An acceptor in a spherical valence band in an exchange field

The Luttinger parameters are γ₁ = 1 and γ₂ = γ₃ = 0.3. With spin-3/2 matrices J, in effective atomic units, H = 0.875p² − 0.3(p·J)² − 0.05J_z − 1/r. Enclose E, the lowest level with F_z = L_z + J_z = 3/2 and even parity, in the 3D continuum.

Bounds are rounded outwards (lower ones down, upper ones up). Gaps and percentages come from the printed numbers.

The bands' inverse masses are 0.4 and 1.6. At p = 0 the states J_z = 3/2, 1/2, −1/2, −3/2 have energies −0.075, −0.025, 0.025 and 0.075, so the lowest edge is E₀ = −0.075. The kinetic energy is ½p·Gp for a 12×12 matrix G, whose symmetric choice has eigenvalues −0.2 (×4), 1.3 (×6) and 2.5 (×2). The momenta commute, so 0.6iε_abc J_c can be added to G_ab for free, which makes them 0.4 (×10) and 4 (×2).

The kinetic energy is at least 0.2p², and the sector's lowest Coulomb level has n = 1, so E ≥ −1/(2·0.4·1²) − 0.075 ≥ −1.3250. From above, the trial function e^(−λr) with nℓ, m, spin = 1s, 0, 3/2 has ⟨H⟩ = 0.5λ² − λ − 0.075, and λ = 1 gives E ≤ −0.575.

To prove E ≥ ε, show that H − ε has no negative eigenvalue. For a share t of the kinetic energy, write H − ε = [t(p² + λ²)/2 − 1/r] + W. The bracket is diagonal in the Sturmians, which are Coulomb functions with the common exponent λ and ⟨1/r⟩ = 1. Its entries are tλn − 1, with n = radial nodes + ℓ + 1, so only the first few are negative. W is a sum of squares ‖Xψ‖². Projecting each Xψ on a few Sturmians can only lower it, and leaves a finite matrix (Bazley–Fox).

Take t = 0.39, λ = 2.05 and ε = −0.8945, so that W = ½p·(G − 0.39)p + diag(0.0000125, 0.0500125, 0.1000125, 0.1500125). Drop the last term, which is positive. Let c₁ to c₁₀ be ψ's coefficients on (nℓ, m, spin) = (1s, 0, 3/2), (2s, 0, 3/2), (3s, 0, 3/2), (3d, 2, −1/2), (3d, 1, 1/2), (3d, 0, 3/2), (4s, 0, 3/2), (4d, 2, −1/2), (4d, 1, 1/2), (4d, 0, 3/2). The bracket is nonnegative on all others, and on these it gives
  −0.2005c₁² + 0.599c₂² + 1.3985c₃² + 1.3985c₄² + 1.3985c₅² + 1.3985c₆² + 2.198c₇² + 2.198c₈² + 2.198c₉² + 2.198c₁₀².
Projected on n ≤ 3, the term in p·(G − t)p adds
  0.5627(c₁ + (√2/3)c₂ − (√3/3)c₃ + (40√3/61)c₄ − (40√3/61)c₅ + (20√6/61)c₆ − (1/3)c₇ + (20√2/61)c₈ − (20√2/61)c₉ + (20/61)c₁₀)²
  + 0.6253(c₂ − (√2/2)c₇ + (60/61)c₈ − (60/61)c₉ + (30√2/61)c₁₀)²
  + 0.02440(c₄ − (60/121)c₅ + (30√2/121)c₆ + (√6/6)c₈ − (10√6/121)c₉ + (10√3/121)c₁₀)²
  + 0.01840(c₅ − 0.2344c₆ + (√6/6)c₉ − 0.09569c₁₀)²
  + 0.01434(c₆ + (√6/6)c₁₀)²
  + 0.02033(c₈ − (60/121)c₉ + (30√2/121)c₁₀)²
  + 0.01533(c₉ − 0.2344c₁₀)²
  + 0.01195(c₁₀)².
The sum has the diagonal 0.362, 1.35, 1.59, 2.15, 2.15, 1.78, 2.57, 2.95, 2.95, 2.58. Eliminating c₁₀ down to c₁ gives the pivots 2.58, 2.84, 2.70, 2.41, 1.75, 1.96, 1.80, 1.48, 0.959, 0.023. With no negative pivots, E ≥ −0.8945.

Now every square is projected on n ≤ N + 1 and ℓ ≤ max ℓ + 1. The upper bound is Rayleigh–Ritz's on n ≤ N, with its own λ, and both are checked in interval arithmetic.
N | max ℓ | functions | λ | t | lower | upper | gap/binding | seconds, given λ
1 | 0 | 1 | 2 | 0.396 | −0.868 | −0.57 | 0.40 | 0.04
2 | 1 | 2 | 1.9 | 0.398 | −0.852 | −0.57 | 0.38 | 0.04
3 | 2 | 6 | 1.9 | 0.398 | −0.830 | −0.801 | 0.039 | 0.05
5 | 4 | 18 | 1.9 | 0.398 | −0.8220 | −0.8146 | 0.010 | 0.05
7 | 5 | 34 | 1.9 | 0.39 | −0.8198 | −0.81654 | 0.0044 | 0.05
10 | 6 | 74 | 1.9 | 0.39 | −0.81834 | −0.81711 | 0.0017 | 0.07
14 | 7 | 122 | 1.9 | 0.39 | −0.81776 | −0.817298 | 6.2e-4 | 0.09
20 | 8 | 242 | 1.9 | 0.39 | −0.81751 | −0.817335 | 2.4e-4 | 0.2
28 | 10 | 442 | 1.9 | 0.39 | −0.817407 | −0.817341 | 8.9e-5 | 0.6
36 | 12 | 698 | 1.9 | 0.39 | −0.817375 | −0.817342 | 4.4e-5 | 1
The binding energy obeys 0.742342 ≤ E₀ − E ≤ 0.742375, and relative gaps use its lower end. The earlier lower bounds fall short of the best upper one by 68% (heaviest mass) and 10% (the worked projection).

Keeping only the lowest angular momenta, at N = 20 and the same λ, with t searched afresh:
max ℓ | its weight in ψ at N = 36 (uncertified) | lower | upper
0 | 0.8488 | −0.834 | −0.57
2 | 0.1511 | −0.81751 | −0.817307
4 | 1.1e-5 | −0.81751 | −0.817335
6 | 7.1e-12 | −0.81751 | −0.817335

The best Ritz function's moments (uncertified), with the first trial's in brackets, are ⟨1/r⟩ ≈ 1.50 (1.00), ⟨r⟩ ≈ 1.05 (1.50), ⟨p²⟩ ≈ 3.03 (1.00), ⟨J_z⟩ ≈ 1.33 (1.50) and ⟨J_z²⟩ ≈ 2.02 (2.25).

Other levels, bounded the same way:
sector | level | lower | upper | level − E ≥ | ≤
F_z = 1/2, even | 1 | −0.77391 | −0.77380 | 0.04343 | 0.04358
F_z = 3/2, odd | 1 | −0.34509 | −0.34507 | 0.47225 | 0.47231
F_z = 1/2, odd | 1 | −0.31688 | −0.31686 | 0.50046 | 0.50052

Varying the coefficient of −J_z:
coefficient of −J_z | E₀ | binding at least | at most
0 | 0 | 0.75145 | 0.75153
0.025 | −0.0375 | 0.74677 | 0.74684
0.05 | −0.075 | 0.74234 | 0.74238
0.1 | −0.15 | 0.73415 | 0.73423
0.2 | −0.3 | 0.71999 | 0.72006